The valence population of N in nitric oxide from energy bounds alone

Nitric oxide, NO, has a bond of 1.14 Å, with z pointing from N to O. Ĥ is the Coulomb Hamiltonian of 11 electrons (4 more are frozen) in 8 orbitals: 3σ² 4σ² 1π⁴ 5σ² 2π¹ of Hartree–Fock (ROHF) in cc-pVTZ, and the 2 virtual combinations closest to the STO-3G space. Its rounded integrals define a finite-basis problem, not the continuum one. Energies are in mEh, with totals counted from E(ROHF) = −129.291 Eh. The spin-averaged Fock levels are 3σ −1604 (61% on O), 4σ −923 (62% on O), 1π −698/−655, 5σ −680 (68% on N), 2π −115/177 and 6σ 867 (55% on N). Percentages are uncertified weights of orbitals on atoms and, below, of vectors in excitations i → a of the ROHF determinant (only the largest are listed).

ψ is the lowest of 252 ²B₁ states (in C₂v), and A is the valence population of N, the number of electrons in its atomic orbitals. Operators are projected on these states. Atomic orbitals are the valence STO-3G functions, projected on the active orbitals and Löwdin-orthogonalized. Enclose ⟨A⟩ in ψ from the concavity of the lowest energy of Ĥ + λA, using a sharp floor under the second level and these trial states, found anew at each λ in fixed orbitals: Ritz vectors in the Hartree–Fock determinant's Krylov spaces. Bounds are rounded outwards. Widths are taken from the printed bounds; other table entries, intermediate steps and diagnostics use unrounded values.

As exceptions, the worked example's bounds on ⟨A⟩, its δ, each λ* and ratios quoted in the text come from the printed numbers. The Ritz bound U is rounded up, and Temple's L down.

Shell by shell, ROHF gives 2×0.3957 (3σ) + 2×0.3782 (4σ) + 4×0.3202 (1π) + 2×0.6725 (5σ) + 0.7168 (2π) ≈ 4.890. A's spectrum lies between A₋ = 3 and A₊ = 8. With ψ as a trial state, the lowest ²B₁ level of Ĥ + λ(A − 4.89) obeys E₀(λ) ≤ E₀(0) + λ(⟨A⟩ − 4.89). So ⟨A⟩ is enclosed by a Ritz bound U ≥ E₀(0) and Temple's L = E − σ²/(β − E) ≤ E₀(±λ), where E and σ are a trial state's mean energy and spread. β is the second level (at λ = 0, 95% 1π → 2π) rounded down, and is proved by an untimed Cholesky factorization after lifting the lowest state. λ is in mEh.

Krylov 6 (6 functions) has U = −108.76. At λ = 50, L = −106.944 − 18.449²/(217 + 106.944) ≈ −108.00, so ⟨A⟩ ≥ 4.89 + (−108.00 + 108.76)/50 ≈ 4.90. At λ = −50, L = −113.857 − 24.385²/(198 + 113.857) ≈ −115.77, so ⟨A⟩ ≤ 4.89 + (−108.76 + 115.77)/50 ≈ 5.04.
λ | E | σ | β | L | ⟨A⟩
−200 | −149.01 | 34.0 | 153 | −152.84 | ≤ 5.12
−100 | −122.25 | 27.4 | 186 | −124.70 | ≤ 5.05
−50 | −113.86 | 24.4 | 198 | −115.77 | ≤ 5.04
−20 | −110.41 | 22.5 | 205 | −112.02 | ≤ 5.06
−10 | −109.52 | 21.9 | 207 | −111.04 | ≤ 5.12
0 | −108.76 | 21.3 | 209 | −110.20 | –
10 | −108.14 | 20.7 | 210 | −109.49 | ≥ 4.81
20 | −107.64 | 20.1 | 212 | −108.91 | ≥ 4.88
50 | −106.94 | 18.4 | 217 | −108.00 | ≥ 4.90
100 | −108.37 | 16.6 | 223 | −109.20 | ≥ 4.88
200 | −120.76 | 19.0 | 229 | −121.80 | ≥ 4.82

Summed over excited states, the uncertified curvature −E₀″(0) is χ = 2×0.437²/575 (80% 1π → 2π) + 2×0.228²/1134 (54% 5σ → 6σ) + 2×0.273²/1973 (21% 3σ → 6σ) + 2×0.300²/2017 (24% 3σ → 6σ) + … ≈ 0.00132. If the uncertainty δ = U − L(0) = 1.44 and χ stayed constant, ±λ would give a width of 2δ/λ + χλ, which is least, 0.12, at λ* = √(2.88/0.00132) ≈ 47. Of the actual 0.14, rounding aside, about 53% comes from curvature, 36% from the errors of L and the rest from the error of U. Upper bounds E cannot replace L: doing so at λ = ±1 would claim [4.95837, 4.95968], and miss the true 4.96064.

For each trial space, trying round λ in a range set by λ*, the excitation gap and A's spread, and with the width in units of 0.0704, the distance from ROHF's 4.8902 to the uncertified true 4.9606:
trial | dimension | ms each | δ | λ* | best λ tried | lower | upper | width
ROHF | 1 | <0.1 | 1100 | 1300 | 500, −200 | A₋ | A₊ | 71
Krylov 2 | 2 | 0.2 | 130 | 440 | ±200 | 4.0 | 6.0 | 28
Krylov 4 | 4 | 0.5 | 12 | 130 | ±100 | 4.79 | 5.19 | 5.7
Krylov 6 | 6 | 0.6 | 1.4 | 47 | ±50 | 4.90 | 5.04 | 2.0
Krylov 8 | 8 | 0.7 | 0.32 | 22 | ±20 | 4.932 | 4.992 | 0.85
Krylov 12 | 12 | 0.9 | 0.0094 | 3.8 | ±5 | 4.955 | 4.966 | 0.16
Krylov 16 | 16 | 1 | 7.2×10⁻⁵ | 0.33 | ±0.5 | 4.96016 | 4.96112 | 0.014

From Krylov 6 to Krylov 16, δ shrinks 19000-fold and the width 150-fold. The ROHF value, 4.890156, is first excluded by Krylov 6, and Krylov 16 proves that correlation in this space raises ⟨A⟩ by 0.07000 to 0.07097. The net charge on N, 5 − ⟨A⟩, lies in [0.03888, 0.03984]. Of the uncertified shift, 0.0704, changes of occupation (chiefly 4σ −0.009, 1π −0.090, 5σ −0.018, 2π +0.099 and 6σ +0.026) supply 0.0307. The other 0.0397 is off-diagonal, A_pq times the density matrix, with its largest terms from 1π–2π (2×0.451×0.0349 ≈ 0.031), 1π–2π (2×0.479×0.0301 ≈ 0.029) and 5σ–6σ (2×0.231×(−0.0271) ≈ −0.013).

Varying N–O, with new orbitals but λ kept near its best value above, Krylov 16 gives:
N–O | ROHF value | β − U | δ | λ | lower | upper
1.00 Å | 4.955 | 440 | 1.1×10⁻⁵ | ±0.2 | 5.00110 | 5.00148
1.14 Å | 4.89 | 318 | 7.2×10⁻⁵ | ±0.5 | 4.96016 | 4.96112
1.30 Å | 4.818 | 221 | 0.0011 | ±1 | 4.9147 | 4.9184
1.50 Å | 4.762 | 143 | 0.017 | ±2 | 4.874 | 4.895
1.80 Å | 4.724 | 83 | 3.1 | ±2 | 3.3 | 6.5

So ⟨A⟩ falls at each step up to 1.50 Å.